Zero-point energy of HSrF with the exact kinetic energy

In HSrF, let ρ₁ and ρ₂ be the vectors from the central Sr to H and F, in units of 2.174 and 2.108 Å, and θ the angle between them. Put uᵢ = 1/|ρᵢ|, zᵢ = 1 − uᵢ and d = cos θ + 0.585. With the commonest isotopes and the centre of mass removed, in cm⁻¹,

H = −3.539∇₁² − 0.1997∇₂² − (0.2014∇₁ + 0.2077∇₂)² + V₁ + V₂ + (3.539u₁² + 0.1997u₂²)(1660d² − 630d³) + W,
V₁ = 98300z₁² − 15800z₁³ + 10000z₁⁶,
V₂ = 237000z₂² − 302000z₂³ + 10000000z₂⁶,
W = 20000z₁z₂ + 11000z₁u₁d + 13000z₂u₁d.

The potential was fitted to B3LYP/def2-TZVPP gradients near equilibrium, except for the sixth powers, which were added to keep each Vᵢ above most of its quadratic term. The bend had its last coefficient reduced in size, to leave it one minimum. The rounded numbers define H. Bound the lowest of its levels E₀ ≤ E₁ ≤ … with zero angular momentum. All claims are about this model, not about experiment.

Bounds, including any figure marked "at least", are rounded outwards (lower ones down, upper ones up), and the coefficients of inequalities in the safe direction. Gaps and percentages come from the printed bounds.

Three steps lead to a solvable operator below H. The term with the sum of gradients is the central Sr atom's kinetic energy, which is nonnegative and is dropped. By Sturm's theorem V₁ ≥ 89600z₁² and V₂ ≥ 192000z₂². And completing squares, 20000z₁z₂ ≥ −4030z₁² − 24900z₂², 11000z₁u₁d ≥ −34200z₁² − 250·3.539u₁²d² and 13000z₂u₁d ≥ −47800z₂² − 250·3.539u₁²d²; the bend on the other bond is lowered by the same 500d², to match.

At zero angular momentum ψ depends only on the lengths ρᵢ and on c = cos θ, and on ρ₁ρ₂ψ each −∇ᵢ² acts as −∂²/∂ρᵢ² + uᵢ²L², with L² = −∂_c(1 − c²)∂_c. What is left therefore separates, since both bonds see the same angular operator L² + 1160d² − 630d³. Its lowest levels λ are at least 26.38, 79.07 and 128.91, as found in Legendre polynomials with the potential among high degrees replaced by its minimum.

Each bond is then a Kratzer problem k(−∂²/∂ρ² + λu²) + Dz², with levels D(1 − g/n²) for g = D/k and n = v + ½ + √(g + λ + ¼), v = 0, 1, …. For Sr–H, k = 3.539 and D = 89600 − 4030 − 34200 = 51370, so g ≈ 14515.4 and the lowest has n − √g ≈ 0.610466 and an energy of at least 516.64. For Sr–F, k = 0.1997 and D = 192000 − 24900 − 47800 = 119300, so g ≈ 597396 and the lowest has n − √g ≈ 0.517227 and an energy of at least 159.5. Adding the two bonds' energies at the same λ, for quanta (v₁, v₂, angular), gives E₀ ≥ 676.14 from (0, 0, 0), E₁ ≥ 869.48 from (0, 0, 1), E₂ ≥ 983.63 from (0, 1, 0) and E₃ ≥ 1051.15 from (0, 0, 2) (100 ms).

That bound on E₀ is 270 under the best upper bound below, or 29% of E₀. In the best trial state below (uncertified), the central atom's kinetic energy accounts for 27 of it, the lowered stretching curves for 48 and the cross terms for 165; the other 30 is gained by relaxing the state.

Temple's inequality needs a bound on E₁ above E₀ ≈ 946.3, and 869.48 is below it. Call the separable operator H₀. The levels of H₀ + t(H − H₀) rise with t, so a lower bound at one t holds at all larger t, and for H. If at some t a level's Ritz value is under the known bound on the next, Lehmann's method bounds that level and all lower ones from below. Starting from the separable state (0, 0, 2), with 520 functions (30 s):

t | known | Ritz value of the level beneath, at this t | new bounds
0.12 | E₃ ≥ 1051.15 | 1042.1 | E₂ ≥ 1039.8
0.5 | E₂ ≥ 1039.8 | 1032.1 | E₁ ≥ 990.9

Now take ρ₁^166.3 exp(−166ρ₁) ρ₂^989 exp(−988ρ₂) (1 − cos θ)^25(1 + cos θ)^7 times a polynomial in ρ₁, ρ₂ and cos θ. All integrals are rational multiples of its norm (4.4 s). The Ritz energy ε is an upper bound, and with E₁ ≥ 990.9 and the variance σ², Temple's lower bound is ε − σ²/(990.9 − ε), provided that the denominator is positive.

degree | functions | ε | σ² | Temple's bound | gap/E₀
0 | 1 | 965.3 | 9173 | 606.9 | 38%
2 | 10 | 949.1 | 1905 | 903.5 | 4.8%
4 | 35 | 947.1 | 685.0 | 931.4 | 1.7%
6 | 84 | 946.6 | 321.8 | 939.2 | 0.78%
8 | 165 | 946.4 | 170.0 | 942.5 | 0.41%
10 | 286 | 946.3 | 96.86 | 944.0 | 0.24%

So 944.0 ≤ E₀ ≤ 946.3 for HSrF. The harmonic frequencies of this H are 1187.94, 482.78 and 239.42, and half their sum, 955.07, is too high by at least 8.7. The best state has ⟨z₁⟩ = 0.00825, ⟨z₂⟩ = 0.00196 and ⟨d⟩ = −0.011, uncertified.

Gaps and ratios use the printed bounds unless stated. Intermediate decimals and uncertified values are each rounded from full precision. The final lower bound is the row of degree 10.